Seven quantum particles joined as a network of 12 bonds: bounds from springs

Seven distinguishable particles of mass 1 move in the three-dimensional continuum at zero total momentum. They are bonded along 12, 14, 15, 17, 23, 25, 26, 34, 35, 36, 45, 47, and H = Σpᵢ²/2mᵢ + Σ_bonds v(r), with ħ = 1. Bound the ground-state energy E for v = −1/r and v = r.

Bounds are rounded outwards (lower ones down, upper ones up), and the constants in their formulas in the safe direction. Percentages come from the printed numbers.

If the kinetic energy is at least Σap², with each p conjugate to its bond, then E is at least the sum of the lowest levels e(a) of ap² + v. The naive split divides each particle's 1/2m equally among its bonds. Any springs kr²/2 on the bonds give a split that wastes nothing: if their ground state has ⟨r²⟩ = (3/2)D on a bond, then a = kD²/2 and p = Σₗ⟨rₗ·r⟩pₗ/⟨r²⟩ (optimized Hall–Post). In the tables D, a and e are rounded down in turn, and sums count each bond of a row. For k = 1 the normal modes' z = ω² solve (z − 4)(z − 6)(z² − 6z + 6)(z² − 8z + 14) = 0, and are 1.27, 2.59, 4, 4.73, 5.41, 6, so Σω = ΣD ≈ 11.69.
bonds | naive a | D | a
12, 34 | 1/8 + 1/8 = 1/4 | 0.958474 | 0.459336
14, 23 | 1/8 + 1/8 = 1/4 | 0.908248 | 0.412457
15, 25, 35, 45 | 1/8 + 1/8 = 1/4 | 0.920013 | 0.423211
17, 26, 36, 47 | 1/8 + 1/4 = 3/8 | 1.068058 | 0.570373

For v = −1/r, scaling gives e(a) = −0.25/a. The best springs obey k ∝ 1/D^(3/2), solved by iteration (0.07 s) and rounded.
bond | naive e | e at k = 1 | tuned k | D | a | e
12 (×2) | −1.0000 | −0.5443 | 0.9 | 1.0084 | 0.4575 | −0.5465
14 (×2) | −1.0000 | −0.6062 | 0.96 | 0.9653 | 0.4472 | −0.5591
15 (×4) | −1.0000 | −0.5908 | 1 | 0.9414 | 0.4431 | −0.5643
17 (×4) | −0.6667 | −0.4384 | 0.61 | 1.3108 | 0.5240 | −0.4771
Summing over bonds gives E ≥ −10.6668 (naive), −6.4178 (k = 1) and −6.3768 (tuned k). Parabolas α + 0.126 kr²/2 that touch v lie above it, so envelope theory gives Σα + (3/2)Σω ≤ −8.4947 + 15.9499 × √0.126, and E ≤ −2.8330. A Gaussian with variances sD has ⟨H⟩ ≤ 3.9875/s − 9.2899/√s, so E ≤ −5.4107 at s = 0.737. Write it as exp(−ρ²/4s). Any function of this hyperradius ρ sees at most −0.88612∇² − 37.744/ρ in 18 dimensions, the operator that reproduces those terms, so E ≤ −5.5629.
Thus −6.3768 ≤ E ≤ −5.5629. Relative to the best upper bound, the three splits fall short by 92%, 15% and 15%, and the envelope misses by 49%. Tuning the springs closes 5% of the gap left at k = 1.

For v = r, scaling gives e(a) ≥ 2.3381 a^(1/3). The best springs obey k ∝ 1/√D, solved by iteration (0.06 s) and rounded.
bond | naive e | e at k = 1 | tuned k | D | a | e
12 (×2) | 1.472 | 1.80401 | 0.97 | 0.970292 | 0.456611 | 1.80043
14 (×2) | 1.472 | 1.74042 | 1 | 0.919170 | 0.422436 | 1.75435
15 (×4) | 1.472 | 1.75542 | 1 | 0.924588 | 0.427431 | 1.76123
17 (×4) | 1.686 | 1.93902 | 0.91 | 1.110375 | 0.560984 | 1.92832
Summing over bonds gives E ≥ 18.520 (naive), 21.86662 (k = 1) and 21.86776 (tuned k). Parabolas α + 0.807 kr²/2 that touch v lie above it, so envelope theory gives Σα + (3/2)Σω ≤ 7.719 + 17.192 × √0.807, and E ≤ 23.164. A Gaussian with variances sD has ⟨H⟩ ≤ 4.2979/s + 19.068 √s, so E ≤ 21.931 at s = 0.588. Functions of its hyperradius see at most −0.95509∇² + 4.5572 ρ in 18 dimensions, so E ≤ 21.918.
Thus 21.86776 ≤ E ≤ 21.918. Relative to the best upper bound, the three splits fall short by 16%, 0.23% and 0.23%, and the envelope misses by 5.7%. Tuning the springs closes 2% of the gap left at k = 1.